One electron on the bare nuclei of C₂H₃F₂NO (SMILES O=CNC(F)F)

The 9 nuclei of C₂H₃F₂NO are fixed by this idealized Z-matrix, in bohr and degrees:
O1
C2 O1 2.3
N3 C2 2.55 O1 125
C4 N3 2.7 C2 120 O1 10
F5 C4 2.55 N3 108 C2 90
F6 C4 2.55 N3 108 C2 −155
H7 C2 2.1 O1 122 N3 180
H8 N3 1.9 C2 121 O1 170
H9 C4 2.05 N3 114 C2 −35
One nonrelativistic electron in ℝ³ has H = −½Δ − Σ Zᵢ/rᵢ in atomic units. We enclose the deepest levels of this ion, C₂H₃F₂NO⁴⁷⁺.

Bounds are rounded outwards (lower ones down, upper ones up). Percentages come from the printed numbers.

Near a nucleus Z, the other 8 attract by Φ + U₁ + U₂ + …, where the multipole Uₗ has the angular mean square (Mₗrˡ)²/(2l+1), so M₁ is the field. Its 1s level should be near e = −Z²/2 − Φ. Distances are shown rounded, but all sums use them unrounded.
O1: Φ = 6/2.3 + 7/4.30 + 6/5.25 + 9/6.36 + 9/7.55 + 1/3.85 + 1/5.98 + 1/4.80 ≈ 8.621, so e ≈ −40.621. The fields, 1.1 from C2, 0.38 from N3, 0.22 from F5, 0.22 from C4 and 4 more, combine to M₁ = 1.98; M₂ = 0.568 and M₃ = 0.218.
C2: Φ = 8/2.3 + 7/2.55 + 6/4.55 + 9/5.78 + 9/6.57 + 1/2.1 + 1/3.89 + 1/4.97 ≈ 11.404, so e ≈ −29.404. The fields, 1.5 from O1, 1.1 from N3, 0.29 from C4, 0.27 from F5 and 4 more, combine to M₁ = 1.62; M₂ = 0.782 and M₃ = 0.416.
N3: Φ = 8/4.30 + 6/2.55 + 6/2.7 + 2×9/4.25 + 1/3.89 + 1/1.9 + 1/3.999 ≈ 11.705, so e ≈ −36.205. The fields, 0.92 from C2, 0.82 from C4, 0.50 from F5, 0.50 from F6 and 4 more, combine to M₁ = 1.31; M₂ = 0.582 and M₃ = 0.282.
C4: Φ = 8/5.25 + 6/4.55 + 7/2.7 + 2×9/2.55 + 1/6.36 + 1/3.93 + 1/2.05 ≈ 13.394, so e ≈ −31.394. The fields, 1.4 from F5, 1.4 from F6, 0.96 from N3, 0.29 from C2 and 4 more, combine to M₁ = 1.04; M₂ = 0.389 and M₃ = 0.469.
F5: Φ = 8/6.36 + 6/5.78 + 7/4.25 + 6/2.55 + 9/4.09 + 1/7.40 + 1/4.98 + 1/3.82 ≈ 9.094, so e ≈ −49.594. The fields, 0.92 from C4, 0.54 from F6, 0.39 from N3, 0.20 from O1 and 4 more, combine to M₁ = 2.02; M₂ = 0.492 and M₃ = 0.146.
F6: Φ = 8/7.55 + 6/6.57 + 7/4.25 + 6/2.55 + 9/4.09 + 1/8.11 + 1/4.64 + 1/3.73 ≈ 8.781, so e ≈ −49.281. The fields, 0.92 from C4, 0.54 from F5, 0.39 from N3, 0.14 from O1 and 4 more, combine to M₁ = 2.03; M₂ = 0.513 and M₃ = 0.151.

Cutting space into disjoint balls and their exterior, with Neumann conditions, lowers every level. For a nucleus alone in a ball of radius d, the slopes of hydrogen's regular s and p solutions at Zd give floors, in units of Z²: F (d = 1.1) has its first two levels above −0.501×81 and −0.142×81; O (d = 1) has its first two levels above −0.501×64 and −0.159×64; N (d = 0.8) has its first two levels above −0.503×49 and −0.181×49; C (d = 0.8) has its first two levels above −0.509×36 and −0.193×36; H (d = 0.5) has no level under −3.056. In C4's ball the others attract by at most Σ Z/(distance − 0.8) ≈ 8/4.45 + 6/3.75 + 7/1.9 + 2×9/1.75 + 1/5.56 + 1/3.13 + 1/1.25, which rounds up to 18.7. The exterior's potential is harmonic, so it is lowest on some ball's surface. For each ball, here are that attraction, the floors under its first two levels, and the floor under the potential on its surface.
ball | others | first | second | surface
O1 | 12.1 | −44.2 | −22.3 | −20.1
C2 | 15.7 | −34.1 | −22.7 | −23.2
N3 | 15.7 | −40.4 | −24.6 | −24.5
C4 | 18.7 | −37.1 | −25.7 | −26.2
F5 | 13.0 | −53.6 | −24.6 | −21.2
F6 | 12.6 | −53.2 | −24.2 | −20.8
H9 (the worst H) | 15.0 | −18.1 | – | −17.0
So at most 6 levels lie under ρ = −26.2, set by C4's surface, and the ground energy is at least −53.6, against −1152 for the united atom.

With that count, Temple's lower bound lies about σ²/(−26.2 − e) under the energy of a trial function with variance σ². A plain 1s has σ² ≈ M₁²/Z² + 9M₂²/2Z⁴ + 45M₃²/Z⁶. The factor 1 + Σ Uₗ(1/(lZ²) + r/((l+1)Z)), over l ≤ L, cancels those multipoles and gains about 9M₁²/4Z⁴ + 15M₂²/2Z⁶ + 525M₃²/8Z⁸.
O1: σ² ≈ 1.98²/64 + 0.568²/910 + 0.218²/5825 ≈ 0.062, and with every remainder bounded it is at most 0.062, costing 0.062/14.4 = 0.0043. Polarizing gains 0.0022 + 9.2×10⁻⁶ + 1.9×10⁻⁷, and leaves σ² ≤ 0.00054, 4.9×10⁻⁵, 3.8×10⁻⁵ for L = 1, 2, 3.
C2: σ² ≈ 1.62²/36 + 0.782²/288 + 0.416²/1037 ≈ 0.075, and with every remainder bounded it is at most 0.076, costing 0.076/3.20 = 0.024. Polarizing gains 0.0046 + 9.8×10⁻⁵ + 6.8×10⁻⁶, and leaves σ² ≤ 0.0027, 0.00048, 0.00024 for L = 1, 2, 3.
N3: σ² ≈ 1.31²/49 + 0.582²/534 + 0.282²/2614 ≈ 0.036, and with every remainder bounded it is at most 0.036, costing 0.036/10.0 = 0.0036. Polarizing gains 0.0016 + 2.2×10⁻⁵ + 9.1×10⁻⁷, and leaves σ² ≤ 0.00072, 6.2×10⁻⁵, 2.4×10⁻⁵ for L = 1, 2, 3.
C4: σ² ≈ 1.04²/36 + 0.389²/288 + 0.469²/1037 ≈ 0.031, and with every remainder bounded it is at most 0.032, costing 0.032/5.19 = 0.0062. Polarizing gains 0.0019 + 2.4×10⁻⁵ + 8.6×10⁻⁶, and leaves σ² ≤ 0.00074, 0.00033, 6.7×10⁻⁵ for L = 1, 2, 3.
F5: σ² ≈ 2.02²/81 + 0.492²/1458 + 0.146²/11810 ≈ 0.051, and with every remainder bounded it is at most 0.051, costing 0.051/23.4 = 0.0022. Polarizing gains 0.0014 + 3.4×10⁻⁶ + 3.2×10⁻⁸, and leaves σ² ≤ 0.00025, 1.8×10⁻⁵, 1.5×10⁻⁵ for L = 1, 2, 3.
F6: σ² ≈ 2.03²/81 + 0.513²/1458 + 0.151²/11810 ≈ 0.051, and with every remainder bounded it is at most 0.052, costing 0.052/23.1 = 0.0023. Polarizing gains 0.0014 + 3.7×10⁻⁶ + 3.5×10⁻⁸, and leaves σ² ≤ 0.00027, 1.9×10⁻⁵, 1.6×10⁻⁵ for L = 1, 2, 3.

Lehmann's method treats the 6 functions together: if (H−λ)(H−ρ) is negative on the span of m of them, m levels lie between λ and ρ. Terms between sites are bounded by Cauchy–Schwarz. This and Ritz's upper bounds take 0.7 s of interval arithmetic. The table has each level's enclosure without polarization, its widths before rounding as L grows, and the best enclosure.
level | near | L=0 | widths at L=1, 2, 3 | best | width/Φ
1 | F5 | [−49.5961, −49.5939] | 1×10⁻⁵, 7×10⁻⁷, 5×10⁻⁷ | [−49.5953136, −49.5953130] | 7×10⁻⁶%
2 | F6 | [−49.2828, −49.2805] | 1×10⁻⁵, 7×10⁻⁷, 6×10⁻⁷ | [−49.2819399, −49.2819392] | 8×10⁻⁶%
3 | O1 | [−40.6250, −40.6206] | 4×10⁻⁵, 3×10⁻⁶, 2×10⁻⁶ | [−40.622837, −40.622834] | 3×10⁻⁵%
4 | N3 | [−36.2085, −36.2048] | 7×10⁻⁵, 6×10⁻⁶, 2×10⁻⁶ | [−36.206484, −36.206481] | 3×10⁻⁵%
5 | C4 | [−31.4002, −31.3940] | 0.0001, 6×10⁻⁵, 1×10⁻⁵ | [−31.39599, −31.39596] | 0.0002%
6 | C2 | [−29.428, −29.403] | 0.0008, 0.0001, 7×10⁻⁵ | [−29.40844, −29.40836] | 0.0007%

The F levels spread over at least 0.313, from F5 up to F6. The C levels spread over at least 1.98, from C4 up to C2. To more digits C2's e is in [−29.4037319, −29.4037318], so level 6 lies between 0.00462 and 0.00471 below it. The balls' −53.6 was 8.1% too low.